A ring of 25 squares around 1/3 of a flux quantum

· A B C D E
F G H I J ·
K L ○ M N O
P Q R S T U
V W X Y · ·

A flux f = 1/3 threads the hole ○, and the lettered unit squares are field-free, with Neumann walls. Bound the lowest eigenvalue λ₁ of the continuum magnetic Laplacian.

Bounds, including those on the difference between two levels, are rounded outwards (lower ones down, upper ones up). Gaps and that difference come from the printed bounds.

For an upper bound, let ψ have constant modulus, and let its phase change only across the strips from the hole to the outside: BH, KL and RX of length 2; MNO of length 3. They add like resistors, to Σ1/length = 11/6, so λ₁ ≤ (2π/3)²/(25×11/6) ≤ 0.0958.

From below, split ψ into its means on the squares and a remainder, which costs at least π². That gives 1/λ₁ ≤ 1/a + 1/π², where a is the lowest level of the squares' graph Laplacian, with the phase 2π/3 on QR and WX. Less 0.0337, that matrix has these Gaussian pivots:

square | neighbours | diagonal | pivot
A | B G | 1.9663 | 1.966
B | A C H | 2.9663 | 2.458
C | B D I | 2.9663 | 2.559
D | C E J | 2.9663 | 2.576
E | D | 0.9663 | 0.578
F | G K | 1.9663 | 1.966
G | A F H L | 3.9663 | 2.823
H | B G I | 2.9663 | 1.926
I | C H J M | 3.9663 | 2.669
J | D I N | 2.9663 | 1.638
K | F L P | 2.9663 | 2.323
L | G K Q | 2.9663 | 1.756
M | I N S | 2.9663 | 2.403
N | J M O T | 3.9663 | 2.603
O | N U | 1.9663 | 1.582
P | K Q V | 2.9663 | 2.352
Q | L P R W | 3.9663 | 2.627
R | Q S X | 2.9663 | 2.586
S | M R T Y | 3.9663 | 3.026
T | N S U | 2.9663 | 1.952
U | O T | 1.9663 | 0.456
V | P W | 1.9663 | 1.382
W | Q V X | 2.9663 | 1.355
X | R W Y | 2.9663 | 1.326
Y | S X | 1.9663 | 0.0012

All 25 are positive, so a > 0.0337 and λ₁ ≥ 0.0335. On Crouzeix–Raviart triangles of diameter h:

h | edges | Liu's bound | linear Ritz | gap/Ritz | time
1 | 164 | 0.0359 | 0.0446 | 20% | 20 ms
1/2 | 628 | 0.0382 | 0.0418 | 8.6% | 50 ms
1/4 | 2456 | 0.0392 | 0.0407 | 3.7% | 80 ms
1/8 | 9712 | 0.03967 | 0.04022 | 1.4% | 0.5 s

Given Liu's bound on a higher level, Lehmann–Goerisch with quartic elements encloses two.

f | graph bound | given | λ₁ | λ₂ | strips' bound
1/16 | 0.00121 | λ₃ ≥ 0.366 | 0.001454 to 0.001455 | 0.2469 to 0.2470 | 3π²/8800 ≤ 0.00337
1/8 | 0.00486 | λ₃ ≥ 0.382 | 0.005798 to 0.005799 | 0.2293 to 0.2294 | 3π²/2200 ≤ 0.0135
1/4 | 0.0191 | λ₃ ≥ 0.426 | 0.02285 to 0.02286 | 0.1827 to 0.1828 | 3π²/550 ≤ 0.0539
1/3 | 0.0335 | λ₃ ≥ 0.454 | 0.03994 to 0.03995 | 0.1505 to 0.1506 | 8π²/825 ≤ 0.0958
3/8 | 0.0420 | λ₃ ≥ 0.466 | 0.04993 to 0.04994 | 0.1350 to 0.1351 | 27π²/2200 ≤ 0.122
7/16 | 0.0555 | λ₃ ≥ 0.48 | 0.06588 to 0.06589 | 0.1137 to 0.1138 | 147π²/8800 ≤ 0.165
1/2 | 0.0650 | λ₃ ≥ 0.485 | 0.07662 to 0.07663 | 0.1011 to 0.1012 | 6π²/275 ≤ 0.216

At f = 1/2 they avoid crossing by 0.0244 to 0.0246, and the lower quartic state has these probabilities, in percent and uncertified:

  · 2.4 3.9 6.0 7.8 9.0
0.5 1.2 3.4 5.9 7.5   ·
0.1 0.1   ○ 5.8 7.3 8.3
0.2 0.6 2.2 4.7 6.9 8.3
0.6 1.1 2.4 3.8   ·   ·